The Neumann gap of a polyomino of 25 squares

· · A · · B ·
· C D E F G H
I J K L M N ·
O P Q · R S T
U V W · · · ·
· X Y · · · ·

With ∂ψ/∂n = 0 on the boundary of these 25 unit squares, the continuum −∇² has λ₁ = 0. Bound λ₂. Refine the bounds with high-order elements.

Bounds are rounded outwards (lower ones down, upper ones up). Widths come from the printed bounds.

Let m be the mean of ψ on a square. Over adjacent pairs, Σ(m − m′)² ≤ ∫|∇ψ|², and the variance within the squares is at most ∫|∇ψ|²/π². Adding the variances between and within them gives 1/λ₂ ≤ 1/a + 1/π², where a is the gap of the squares' graph Laplacian.

Dropping CJ, EL, FM, GN, OP, PQ, RS, UV, VW and XY leaves a tree. Join every pair of squares by its path. By Cauchy–Schwarz, 25/a is at most the largest total length of the paths through one link.

link | smaller side | sizes | each side's summed distances to it | total length
DK | ABCDEFGH | 8, 17 | 16, 43 | 8×17 + 17×16 + 8×43 = 752
JK | IJOPUVX | 7, 18 | 12, 48 | 7×18 + 18×12 + 7×48 = 678
KL | LMNRST | 6, 19 | 12, 49 | 6×19 + 19×12 + 6×49 = 636
DE | BEFGH | 5, 20 | 9, 62 | 5×20 + 20×9 + 5×62 = 590
LM | MNRST | 5, 20 | 7, 68 | 5×20 + 20×7 + 5×68 = 580
EF | BFGH | 4, 21 | 5, 82 | 4×21 + 21×5 + 4×82 = 517
FG | BGH | 3, 22 | 2, 103 | 3×22 + 22×2 + 3×103 = 419
MN | NST | 3, 22 | 3, 89 | 3×22 + 22×3 + 3×89 = 399
IJ | IOU | 3, 22 | 3, 72 | 3×22 + 22×3 + 3×72 = 348
JP | PVX | 3, 22 | 3, 72 | 3×22 + 22×3 + 3×72 = 348
KQ | QWY | 3, 22 | 3, 61 | 3×22 + 22×3 + 3×61 = 315
NS | ST | 2, 23 | 1, 111 | 2×23 + 23×1 + 2×111 = 291
IO | OU | 2, 23 | 1, 94 | 2×23 + 23×1 + 2×94 = 257
PV | VX | 2, 23 | 1, 94 | 2×23 + 23×1 + 2×94 = 257
QW | WY | 2, 23 | 1, 83 | 2×23 + 23×1 + 2×83 = 235
ST | T | 1, 24 | 0, 134 | 24 + 134 = 158
BG | B | 1, 24 | 0, 126 | 24 + 126 = 150
GH | H | 1, 24 | 0, 126 | 24 + 126 = 150
OU | U | 1, 24 | 0, 117 | 24 + 117 = 141
VX | X | 1, 24 | 0, 117 | 24 + 117 = 141
WY | Y | 1, 24 | 0, 106 | 24 + 106 = 130
MR | R | 1, 24 | 0, 94 | 24 + 94 = 118
AD | A | 1, 24 | 0, 75 | 24 + 75 = 99
CD | C | 1, 24 | 0, 75 | 24 + 75 = 99

So a ≥ 25/752 and λ₂ ≥ 0.0331. The full Laplacian has the diagonal (1, 1, 2, 4, 3, 3, 4, 1, 2, 4, 4, 3, 4, 3, 3, 4, 3, 2, 3, 1, 2, 4, 3, 2, 2). With 0.101 taken off it, the pivots are 0.899, 0.899, 1.90, 2.26, 2.46, 2.49, 2.39, 0.480, 1.90, 2.70, 2.75, 1.81, 2.47, 1.27, 2.22, 2.62, 1.53, 1.10, −0.203, 5.83, 1.33, 2.34, 1.75, 1.30, 0.0064. Only S's is negative, so a > 0.101 and λ₂ ≥ 0.0999. From above, try a bilinear ψ with these corner values:

  ·   ·  −1  −2   ·  20  19   ·
  ·  −7  −4   0   9  17  20  21
−13 −10  −6   1   9  16  19  21
−14 −13 −10  −4  11  17  19  21
−16 −16 −15 −14  16  17  20  21
−17 −18 −18 −18   ·   ·   ·   ·
  · −19 −19 −19   ·   ·   ·   ·

Summed from A to Y, ∫|∇ψ|² = (40 + 28 + 112 + 192 + 436 + 340 + 60 + 16 + 52 + 148 + 376 + 856 + 268 + 40 + 40 + 124 + 436 + 136 + 40 + 16 + 16 + 40 + 76 + 6 + 6)/6 = 650, ∫ψ² = (124 + 13006 + 1696 + 276 + 1030 + 6022 + 11694 + 14770 + 5650 + 3496 + 1000 + 1066 + 6454 + 11362 + 7852 + 6622 + 4372 + 8434 + 12010 + 14770 + 10108 + 10120 + 9544 + 12324 + 12324)/36 = 31021/6 and ∫ψ = 1/4. Without its mean, ψ gives λ₂ ≤ 0.126. On triangles of diameter h, Crouzeix–Raviart elements with Liu's correction, and conforming linear ones, give these lower and upper bounds:

h | edges | lower | upper | width/upper | time
1 | 166 | 0.106 | 0.127 | 17% | 10 ms
1/2 | 632 | 0.1123 | 0.1202 | 6.6% | 20 ms
1/4 | 2464 | 0.1145 | 0.1177 | 2.7% | 40 ms
1/8 | 9728 | 0.1154 | 0.1167 | 1.1% | 0.4 s (also bounding λ₃ to λ₆)

The finest mesh also proves λ₃ ≥ ρ = 0.434. For a normalized trial state u of energy Λ < ρ and a field σ with div σ = −Λu and σ·n = 0 on the walls, let η² = ∫|σ − ∇u|². Lehmann–Goerisch gives 1/λ₂ ≤ 1/Λ + ρη²/(Λ²(ρ − Λ)).

degree | triangles | η² | lower | upper Λ | width/upper | time
2 | 100 | 0.0024 | 0.1145 | 0.1178 | 2.8% | 20 ms
3 | 340, graded | 3.2×10⁻⁵ | 0.116055 | 0.116099 | 0.038% | 50 ms
4 | 580, graded | 8.7×10⁻⁷ | 0.1160752 | 0.11607643 | 0.0011% | 0.1 s